A correlation in the repulsive lattice gas on the diamond lattice

The infinite diamond lattice has sites A and B in each cell (x,y,z). The bonds are A–B, A–B(−1,0,0), A–B(0,−1,0), A–B(0,0,−1) and their translates, where a bare letter means cell 0. Each site holds n = 0 or 1 particles. The Boltzmann weight has a factor (3/5)^(nᵢnⱼ) for each bond and 6^nᵢ for each site. Bound ⟨nᵢnⱼ⟩ on sites A and B, averaged over the lattice's symmetries, in any periodic Gibbs state.

Bounds are rounded outwards (lower ones down, upper ones up), and the gaps between them come from the printed numbers.

Averaging over lattice symmetries keeps a state Gibbs. In a Gibbs state any finite set of free sites has Boltzmann probabilities given its boundary (the Dobrushin–Lanford–Ruelle equations), but the boundary's distribution is unknown. So any quantity's average lies between its least and greatest conditional mean, and terms that average to zero by symmetry may be added to it first. The tables give these conditional means, with one boundary state for each distinct row of means, and in each ⟨X⟩ is the wanted average.

Let site 0 = A be free, with the boundary 1 = B, 2 = B(−1,0,0), 3 = B(0,−1,0), 4 = B(0,0,−1). Take X = (n₀n₁ + n₀n₂ + n₀n₃ + n₀n₄)/4, Y = n₀ and V = (n₁ + n₂ + n₃ + n₄)/4. By symmetry ⟨Y⟩ = ⟨V⟩.
boundary | odds 0:1 | X | Y | V | X + (4/13)(Y − V) | X + (2/9)(Y − V)
0000 | 1:6 | 0 | 6/7 | 0 | 24/91 | 0.190
0001 | 5:18 | 9/46 | 18/23 | 1/4 | 0.360 | 0.314
0011 | 25:54 | 27/79 | 54/79 | 1/2 | 0.398 | 272/711
0111 | 125:162 | 243/574 | 162/287 | 3/4 | 0.366 | 0.382
1111 | 625:486 | 0.437 | 0.437 | 1 | 0.264 | 0.312
X + (4/13)(Y − V) is least at 0000, so ⟨X⟩ ≥ 24/91. X + (2/9)(Y − V) is greatest at 0011, so ⟨X⟩ ≤ 272/711.

Let sites 0 = B(−1,0,0) and 1 = A be free, with the boundary 2 = A(−1,0,0), 3 = A(−1,1,0), 4 = A(−1,0,1), 5 = B, 6 = B(0,−1,0), 7 = B(0,0,−1). Take X = n₀n₁, Y = (n₀ + n₁)/2, V = (n₂ + n₃ + n₄ + n₅ + n₆ + n₇)/6 and W = (n₀n₂ + n₀n₃ + n₀n₄ + n₁n₅ + n₁n₆ + n₁n₇)/6. By symmetry ⟨Y⟩ = ⟨V⟩ and ⟨X⟩ = ⟨W⟩.
boundary | odds 00:01:10:11 | X | Y | V | W | X − (8/11)(Y − V) + (2/3)(X − W) | X − (3/16)(Y − V) − (6/31)(X − W)
000000 | 5:30:30:108 | 108/173 | 138/173 | 0 | 0 | 0.460 | 0.354
000001 | 25:90:150:324 | 324/589 | 444/589 | 1/6 | 69/589 | 0.412 | 0.356
000011 | 125:270:750:972 | 0.459 | 0.700 | 1/3 | 0.196 | 0.368 | 0.339
000111 | 625:810:3750:2916 | 0.360 | 0.641 | 1/2 | 0.230 | 0.344 | 0.308
001001 | 125:450:450:972 | 0.48673 | 0.71207 | 1/3 | 0.23736 | 0.378 | 0.3675
001011 | 625:1350:2250:2916 | 0.4083 | 0.6604 | 1/2 | 0.3197 | 0.351 | 0.361
001111 | 3125:4050:11250:8748 | 0.32194 | 0.60347 | 2/3 | 0.35815 | 0.34376 | 0.341
011011 | 3125:6750:6750:8748 | 0.345 | 0.611 | 2/3 | 0.407 | 0.344 | 0.367
011111 | 15625:20250:33750:26244 | 0.274 | 0.555 | 5/6 | 0.451 | 0.358 | 0.360
111111 | 78125:101250:101250:78732 | 0.219 | 0.501 | 1 | 0.501 | 0.394 | 0.367
X − (8/11)(Y − V) + (2/3)(X − W) is least at 001111, so ⟨X⟩ ≥ 0.3437. X − (3/16)(Y − V) − (6/31)(X − W) is greatest at 001001, so ⟨X⟩ ≤ 0.3675.

Using every such identity gives a linear program for the boundary states' probabilities. Each row below adds one set of free sites, which replaces any that it contains. Gaps are relative to |⟨nᵢnⱼ⟩|, which is 0.357 at the last row's midpoint.
region added | unknowns | ⟨nᵢnⱼ⟩ ≥ | ⟨nᵢnⱼ⟩ ≤ | gap | time
each single site | 5 | 0.264 | 0.383 | 33% | 0.01 s
B(−1,0,0), A | 13 | 0.344 | 0.367 | 6.4% | 0.02 s
B(0,−1,0), A(1,−1,0), A | 84 | 0.3530 | 0.3602 | 2.0% | 0.06 s
B(0,0,−1), A(1,0,−1), A(0,1,−1), A | 208 | 0.3530 | 0.3590 | 1.7% | 0.2 s
B(0,0,−1), A(1,0,−1), B(0,−1,0), A(1,−1,0), A | 1,296 | 0.3558 | 0.3583 | 0.70% | 11 s
B(1,−1,−1), B(0,0,−1), A(1,0,−1), B(0,−1,0), A(1,−1,0), A | 638 | 0.3558 | 0.3583 | 0.70% | 2 s

In row 4, the range is [0.2736, 0.4931] from one region and its own symmetries alone, [0.3453, 0.3621] with identities between single sites and [0.3530, 0.3592] with those between pairs. The largest shifts, in total variation, that each neighbour alone can cause in a site's distribution sum to as much as 4×0.127 = 0.508, so Dobrushin's criterion proves the Gibbs state unique. With the weight (3/5)^(nᵢnⱼ) changed to w^(nᵢnⱼ), row 4 gives [0.0528, 0.1107] at w = 1/4, [0.1621, 0.1978] at w = 2/5, [0.5075, 0.5082] at w = 3/4 and [0.5911, 0.5912] at w = 5/6.